An electron and a repulsive charge in a hard sphere with an electric field

In atomic units and without spin, H = ½p² + 1/r + 6z in the continuum ball r < 1, with ψ = 0 at its wall. Enclose E, the lowest level with L_z = 1. Levels are counted within that sector.

Bounds are rounded outwards (lower ones and floors down, upper ones up). Gaps come from the printed numbers.

Split off U = 6z, which is at least −6 in the ball. The rest separates, and local energies bound its first levels:
level | orbital | at least | with U = −6
1 | 2p | 11.92 | 5.92
2 | 3d | 18.23 | 12.23
3 | 4f | 25.92 | 19.92

Try f = r(1 − r)Y(1, 1), where Y(ℓ, m) are normalized spherical harmonics with Condon–Shortley signs.
  zY(1, 1) = r[(√5/5)Y(2, 1)], and ⟨r⟩ = 5/8.
With ⟨½p²⟩ = 21/2 and ⟨1/r⟩ = 7/4, E ≤ 10.5 + 1.75 ≤ 12.25, and the variance is 31.44. Temple's bound E ≥ ⟨H⟩ − variance/(ρ − ⟨H⟩) needs a floor ρ under level 2 but above ⟨H⟩, and 12.23 is too low.

To raise it, replace U by sU − 6(1 − s), so that every level rises with s. A floor ρ for one level then stays valid at larger s. There, each negative root of (H − ρ)v = μ(H − ρ)²v in a basis gives a floor ρ + 1/μ for one of the levels below (Lehmann). With 105 polynomials, and each s chosen beforehand from their Ritz values:
s | floor used | new floors, from level 1 | seconds, given the matrices
1 | 19.92 for level 3 | 11.49, 18.15 | 0.004
With ρ = 18.15 as the floor for level 2, the single function f gives E ≥ 12.250 − 31.44/5.9 ≥ 6.9. Four orthogonal functions, each normalized, do better:
function | row of H | row of H² | coefficient
r(1 − r)Y(1, 1) | 12.250, 2.130, 1.732, 0 | 181.50, 199.30, 57.16, 17.55 | 20
r(1 − r)(r − 5/8)Y(1, 1) | 2.130, 34.950, 0.805, 1.483 | 199.30, 1744.35, 57.69, 141.77 | −3
r²(1 − r)Y(2, 1) | 1.732, 0.805, 19.500, 6.152 | 57.16, 57.69, 514.25, 800.56 | −3
r²(1 − r)(r − 7/10)Y(2, 1) | 0, 1.483, 6.152, 50.024 | 17.55, 141.77, 800.56, 4153.23 | 1
That mixture has ⟨H⟩ ≈ 4945.314/419 ≈ 11.803, ⟨H²⟩ ≈ 62391.87/419 ≈ 148.91 and variance 9.60, so 10.2 ≤ E ≤ 11.9.

Lehmann's lower bound is Temple's for the best mixture. Here it and Ritz's upper bound use polynomials in r, x, y and z that vanish at the wall, and Δ ≈ 6.66 is the distance to level 2.
degree | functions | Lehmann from 12.23 | Lehmann from 18.15 | Ritz | gap/Δ | seconds, given the matrices
2 | 1 | no bound | 6.9 | 12.3 | 0.81 | 0.003
3 | 3 | −13 | 10.4 | 11.8 | 0.21 | 0.003
4 | 6 | 10.63 | 11.457 | 11.510 | 0.0080 | 0.003
5 | 10 | 11.33 | 11.4903 | 11.5001 | 0.0015 | 0.003
6 | 15 | 11.4914 | 11.49893 | 11.49931 | 5.7e-5 | 0.004
8 | 28 | 11.499253 | 11.4992681 | 11.4992700 | 2.9e-7 | 0.004

The best function has ⟨z⟩ ≈ −0.139 (f has 0), and its largest weights are 0.9369 on Y(1, 1), 0.0619 on Y(2, 1), 0.0011 on Y(3, 1) and 8.8e-6 on Y(4, 1) (uncertified).

Scaling the applied field:
factor | steps in s | level 2's floor before | after | lower | upper
0.1 | 0 | 17.63 | 17.63 | 11.9221 | 11.9222
0.3 | 1 | 16.43 | 18.22 | 11.8873 | 11.8874
0.7 | 1 | 14.03 | 18.19 | 11.7148 | 11.7149
1 | 1 | 12.23 | 18.15 | 11.4992 | 11.4993
1.3 | 1 | 10.43 | 17.72 | 11.2148 | 11.2149